Error bounds on the π population of N2 in 2-azabutadiene

2-Azabutadiene, C₃H₅N, is the planar all-trans zigzag CH₂–N–CH–CH₂, numbered 1 to 4 in that order. Its chain bonds lie in the yz plane at ±30° to +y, with the even atoms towards +z, and all its angles are 120°. It has C1–N2 = 1.27, N2–C3 = 1.39, C3–C4 = 1.34 and C–H = 1.09 Å. Ĥ is the Coulomb Hamiltonian of 4 π electrons (26 more are frozen) in 4 orbitals: π₁² π₂² of Hartree–Fock (RHF) in cc-pVDZ, and the 2 virtual π combinations closest to the STO-3G space. Its rounded integrals define a finite-basis problem, not the continuum one. Energies are in mEh, with totals counted from E(RHF) = −170.925 Eh. The Fock levels are π₁ −501 (45% on N2), π₂ −339 (42% on C4), π₃ 204 (40% on C1) and π₄ 364 (37% on C3). Percentages are uncertified weights of orbitals on atoms and, below, of vectors in excitations i → a of the RHF determinant (only the largest are listed).

ψ is the lowest of 20 ¹A′ states (in Cs), and A is the π population of N2, the number of electrons in its atomic orbital. Operators are projected on these states. Atomic orbitals are the valence STO-3G functions, projected on the active orbitals and Löwdin-orthogonalized. Enclose ⟨A⟩ in ψ from the means E, a and standard deviations σ, Δ of Ĥ, A in trial states φ: the normalized Møller–Plesset wavefunctions through a given order. A sharp floor under the second level may be used. Bounds are rounded outwards. Widths are taken from the printed bounds; other table entries, intermediate steps and diagnostics use unrounded values.

As an exception, ratios quoted in the text come from the printed numbers. Bounds on sin θ and the margin after ± are rounded up, and the worst-case cos θ down.

The one-electron matrix of A has the rounded eigenvalues 0 (×3), 1. Filling the unrounded ones from either end with 2 pairs gives A₋ = 0 ≤ A ≤ A₊ = 2. Shell by shell, RHF gives 2×0.4527 (π₁) + 2×0.0933 (π₂) ≈ 1.092. The determinant's Δ² = 2×0.351² (π₁ → π₄) + 2×0.287² (π₁ → π₃) + 2×0.159² (π₂ → π₄) + 2×0.130² (π₂ → π₃) ≈ 0.704², and its σ² = 203² is 33% π₁ π₂ → π₃ π₄, 17% π₂² → π₃² and 15% π₁² → π₃². The second ¹A′ level (22% π₂² → π₃²), rounded down, is β = 287. A verified Cholesky factorization of Ĥ − β plus a rank-one term proves that only ψ lies below it (this step needs the whole matrix, and is not timed below).

Write ψ = φ cos θ + χ sin θ, with χ ⊥ φ. Any admixture of levels above β adds to the spread of φ's energy, so (Temple, Eckart) tan θ ≤ σ/(β − E), which for order 1 is 93.94/(287 + 43.0): at worst, sin θ = 0.274 and cos θ = 0.9617. If B ⪰ 0 has mean b in φ, Cauchy–Schwarz gives ⟨B⟩ ≥ ⟨ψ|B|φ⟩²/b ≥ (b cos θ − Δ sin θ)²/b for a positive bracket (Weinhold). Here a = 1.090 and Δ = 0.6358. For B = A the bracket is 1.090×0.9617 − 0.6358×0.274 = 0.874, so ⟨A⟩ ≥ 0.874²/1.090 ≈ 0.70. For B = 2 − A the bracket is 0.910×0.9617 − 0.6358×0.274 = 0.701, so ⟨A⟩ ≤ 2 − 0.701²/0.910 ≈ 1.46. Without Δ, the bound a ± (A₊ − A₋) sin θ = 1.090 ± 0.548 is 1.4 times as wide.

The same steps for each trial state, with the milliseconds taken to find it, give:
φ | dimension | ms | E | σ | a | Δ | sin θ ≤ | lower | upper
RHF | 1 | <0.1 | 0.0 | 203 | 1.092 | 0.704 | 0.578 | 0.21 | 1.88
order 1 | 15 | <0.1 | −43.0 | 93.9 | 1.090 | 0.636 | 0.274 | 0.70 | 1.46
order 2 | 20 | <0.1 | −52.3 | 46.8 | 1.081 | 0.603 | 0.137 | 0.90 | 1.26
order 3 | 20 | <0.1 | −54.5 | 24.0 | 1.076 | 0.587 | 0.0702 | 0.98 | 1.17
order 4 | 20 | <0.1 | −55.0 | 12.2 | 1.072 | 0.580 | 0.0357 | 1.030 | 1.115
order 6 | 20 | 0.1 | −55.2 | 2.87 | 1.070 | 0.575 | 0.00840 | 1.060 | 1.080
order 8 | 20 | 0.1 | −55.2 | 0.635 | 1.0699 | 0.575 | 0.00186 | 1.0677 | 1.0721

The RHF value, 1.09205, is first excluded by order 6, and order 8 proves that correlation in this space lowers ⟨A⟩ by 0.0199 to 0.0244. The width at order 8 is 20% of 0.0222, the distance from RHF's 1.0921 to the uncertified true 1.0699.

Diagonalization (uncertified) gives E₀ = −55.17 and ⟨A⟩ = 1.06994, and locates the slack. For some of the trial states, the table compares the bound on sin θ that an exact E₀ would allow with the true value, and then shows what the error χ is made of and how much it changes ⟨A⟩:
φ | E − E₀ | Eckart's √((E − E₀)/(β − E₀)) | true sin θ | χ | unsigned cosine of χ and (A − a)φ | linear term, sin 2θ ⟨χ, Aφ⟩ | ⟨A⟩ − a
order 1 | 12 | 0.19 | 0.13 | 89% doubles | 0.12 | −0.020 | −0.020
order 2 | 2.9 | 0.092 | 0.064 | 79% doubles | 0.15 | −0.012 | −0.012
order 3 | 0.68 | 0.045 | 0.031 | 71% doubles | 0.16 | −0.0057 | −0.0057
order 4 | 0.16 | 0.022 | 0.015 | 65% doubles | 0.14 | −0.0024 | −0.0024
order 6 | 0.0086 | 0.0051 | 0.0037 | 62% doubles | 0.056 | −0.00024 | −0.00024

At order 2, the bound on sin θ is 2.1 times the truth: it allows for an error only 342 above E₀, while the root-mean-square excitation is 732. For order 2, (A − a)φ is 97% singles and χ mainly doubles, and taking the two as parallel overstates the linear term 6.7-fold.

With order 8's sin θ ≤ 0.00186, the same quantity at some other places is bounded too:
place | range | RHF | a | Δ | lower | upper
C1 | [0, 2] | 0.9002 | 0.9263 | 0.555 | 0.9242 | 0.9284
C3 | [0, 2] | 1.0071 | 1.0061 | 0.583 | 1.0039 | 1.0083
C4 | [0, 2] | 1.0007 | 0.9977 | 0.561 | 0.9956 | 0.9998

This proves the order C1 < C4 < C3 < N2.

Varying C1–N2, with new orbitals, order 8 gives:
C1–N2 | β − E | σ | sin θ ≤ | range | a | Δ | lower | upper
1.10 Å | 429 | 0.400 | 0.000934 | [0, 2] | 1.0793 | 0.604 | 1.0782 | 1.0805
1.27 Å | 342 | 0.635 | 0.00186 | [0, 2] | 1.0699 | 0.575 | 1.0677 | 1.0721
1.40 Å | 291 | 0.864 | 0.00297 | [0, 2] | 1.0637 | 0.550 | 1.0603 | 1.0670
1.50 Å | 260 | 1.07 | 0.00412 | [0, 2] | 1.0603 | 0.531 | 1.0558 | 1.0647

So ⟨A⟩ falls at each step up to 1.40 Å.